Casimir inequalities for a spin-(½, ½, ½, 1) Heisenberg strip with four sites, one triangle, one square and one pendant spin per cell

Each cell n ∈ ℤ has spins aₙ, bₙ, cₙ and dₙ of lengths ½, ½, ½ and 1 (ħ = 1), and

H = Σₙ [aₙ·bₙ + aₙ·cₙ + bₙ·cₙ + aₙ·aₙ₊₁ + bₙ·bₙ₊₁ + cₙ·dₙ].

Bound the ground-state energy per cell, e, in exact rationals by adding angular momenta.

Bounds and percentage ranges are rounded outwards (lower ends down, upper ends up). The gap and percentages come from the printed bounds.

Averaged over n, let x = ⟨aₙ·bₙ⟩, y = ⟨aₙ·cₙ + bₙ·cₙ⟩/2, z = ⟨aₙ·aₙ₊₁ + bₙ·bₙ₊₁⟩/2 and u = ⟨cₙ·dₙ⟩, so that e = x + 2y + 2z + u. A block here is two groups of spins, with one coupling inside each and one between them. The pairs in a group of total length A add up to [A(A + 1) − Σs(s + 1)]/2, and groups of lengths A ≥ B have a scalar product in [−B(A + 1), AB]. A block's lowest level, averaged over its images under the lattice's symmetries, is a linear inequality on the means, and a linear program combines these.

Single bonds give x ≥ −3/4, y ≥ −3/4, z ≥ −3/4 and u ≥ −1, so e ≥ −3/4 − 3/2 − 3/2 − 1 = −19/4 = −4.75.

Blocks of three spins:
- (a₁ + b₁ + c₁)² ≥ 3/4 (spin ½ or more) puts its three pairs' sum at or above (3/4 − 3×3/4)/2, so x + 2y ≥ −3/4 (the last optimum had −9/4).
- a₂·(a₁ + a₃) ≥ −½×(1 + 1), so z ≥ −1/2 (was −3/4).
Then e = (x + 2y) + 2z + u ≥ −3/4 − 1 − 1 = −11/4 = −2.75. An optimal point is x = −1/2, y = −1/8, z = −1/2, u = −1. Such blocks of four, five or six gain nothing in x, y, z and u alone.

Bring in the uncoupled p = ⟨aₙ·dₙ + bₙ·dₙ⟩/2, which must cancel in the end:
- With a₁ + b₁ + d₁ of length 0, 1 or 2, 4 c₁·(a₁ + b₁ + d₁) + a₁·b₁ + a₁·d₁ + b₁·d₁ is at least 0 − 7/4 = −7/4, −4 − 3/4 = −19/4 or −6 + 5/4 = −19/4, so x + 8y + 4u + 2p ≥ −19/4.
- a₂·(a₁ + b₂ + a₃) ≥ −½×(3/2 + 1), so x + 2z ≥ −5/4 (was −3/2).
- With a₁ + b₁ of length 0 or 1, −d₁·(a₁ + b₁) + a₁·b₁ is at least 0 − 3/4 = −3/4 or −1 + 1/4 = −3/4, so x − 2p ≥ −3/4.
Then e = (1/4)(x + 8y + 4u + 2p) + (1/2)(x + 2z) + (1/4)(x − 2p) + z ≥ −19/16 − 5/8 − 3/16 − 1/2 = −5/2 = −2.5. An optimal point is x = −1/4, y = −1/4, z = −1/2, u = −3/4, p = 1/4.

Bring in the uncoupled q = ⟨aₙ·cₙ₊₁ + bₙ·cₙ₊₁ + cₙ·aₙ₊₁ + cₙ·bₙ₊₁⟩/4, r = ⟨aₙ·bₙ₊₁ + bₙ·aₙ₊₁⟩/2 and t = ⟨aₙ·aₙ₊₂ + bₙ·bₙ₊₂⟩/2, which must cancel in the end:
- With a₁ + b₂ + c₂ + a₃ of length 0, 1 or 2, 4 a₂·(a₁ + b₂ + c₂ + a₃) + a₁·b₂ + a₁·c₂ + a₁·a₃ + b₂·c₂ + b₂·a₃ + c₂·a₃ is at least 0 − 3/2 = −3/2, −4 − 1/2 = −9/2 or −6 + 3/2 = −9/2, so 4x + 5y + 8z + 2q + 2r + t ≥ −9/2.
- With b₁ + c₁ of length 0 or 1, −2 a₂·(b₁ + c₁) + b₁·c₁ is at least 0 − 3/4 = −3/4 or −1 + 1/4 = −3/4, so y − 2q − 2r ≥ −3/4.
- a₁·a₃ ≤ ½×½, so t ≤ 1/4.
Then e = (1/5)(4x + 5y + 8z + 2q + 2r + t) + (1/10)(x + 8y + 4u + 2p) + (1/10)(x − 2p) + (1/5)(y − 2q − 2r) + (2/5)z + (3/5)u − (1/5)t ≥ −9/10 − 19/40 − 3/40 − 3/20 − 1/5 − 3/5 − 1/20 = −49/20 = −2.45. An optimal point is x = −3/20, y = −3/20, z = −1/2, u = −1, p = 3/10, q = 1/10, r = 1/5, t = 1/4.

All two-group blocks of up to six among nine consecutive spins (ordered a₁, b₁, c₁, d₁, a₂, …), with 18 unknowns, stay at −49/20. The uncoupled p, q, r and t were picked with hindsight, by trying subsets of the means in this program's certificate.

From above, take products of blocks in which two groups at full length are coupled to their least total spin. The projection theorem gives the moments, and a bond between blocks has their product. Periods of 1 and 2 cells were searched.
- Single spins, repeated every two cells: point a₁, c₁, b₂, c₂ up and b₁, d₁, a₂, d₂ down. Then x = −1/4, y = (−2×1/4 + 2×1/4)/4 = 0, z = −1/4 and u = −1/2, so e ≤ −5/4 = −1.25.
- Pairs, repeated every cell: couple a₁ with b₁ to a singlet, so that ⟨a₁·b₁⟩ = −3/4; couple d₁ with c₁ to total spin ½, pointing up, so that ⟨c₁·d₁⟩ = −1, ⟨dᶻ₁⟩ = 2/3 and ⟨cᶻ₁⟩ = −1/6. Then x = −3/4, y = 0, z = 0 and u = −1, so e ≤ −7/4 = −1.75.
- Up to five spins, repeated every two cells: couple a₁ + b₂ (spin 1) with b₁ + a₂ (spin 1) to a singlet, so that, for example, ⟨a₁·b₁⟩ = −1/2; couple d₁ with c₁ to total spin ½, pointing up, so that ⟨c₁·d₁⟩ = −1, ⟨dᶻ₁⟩ = 2/3 and ⟨cᶻ₁⟩ = −1/6; likewise d₂ with c₂, pointing up. Then x = −1/2, y = 0, z = (−2×1/2 + 2×0)/4 = −1/4 and u = −1, so e ≤ −2.

Numerically, locally translation-invariant density matrices on 10 spins certify e ≥ −2.312 (1 s for the best cluster tried), and a matrix-product state of bond dimension 32 certifies e ≤ −2.213 (1 s). The gap between the rational bounds −49/20 and −2 is 0.450, about 20% of |e| ≈ 2.213. By the numerical bounds, the rational lower bound's own error is 30 to 53% of that gap.

The matrix-product state has x = −0.367, y = −0.072, z = −0.365, u = −0.973, p = 0.101, q = 0.031, r = 0.191 and t = 0.153 (uncertified). Its excess over −49/20, which includes its own error, is the sum of each inequality's slack times its multiplier:

inequality | slack | multiplier | product
4x + 5y + 8z + 2q + 2r + t ≥ −9/2 | 0.349 | 1/5 | 0.070
x + 8y + 4u + 2p ≥ −19/4 | 0.117 | 1/10 | 0.012
x − 2p ≥ −3/4 | 0.181 | 1/10 | 0.018
y − 2q − 2r ≥ −3/4 | 0.234 | 1/5 | 0.047
z ≥ −1/2 | 0.135 | 2/5 | 0.054
u ≥ −1 | 0.027 | 3/5 | 0.016
t ≤ 1/4 | 0.097 | 1/5 | 0.019

These products, from the rounded means, add up to 0.236.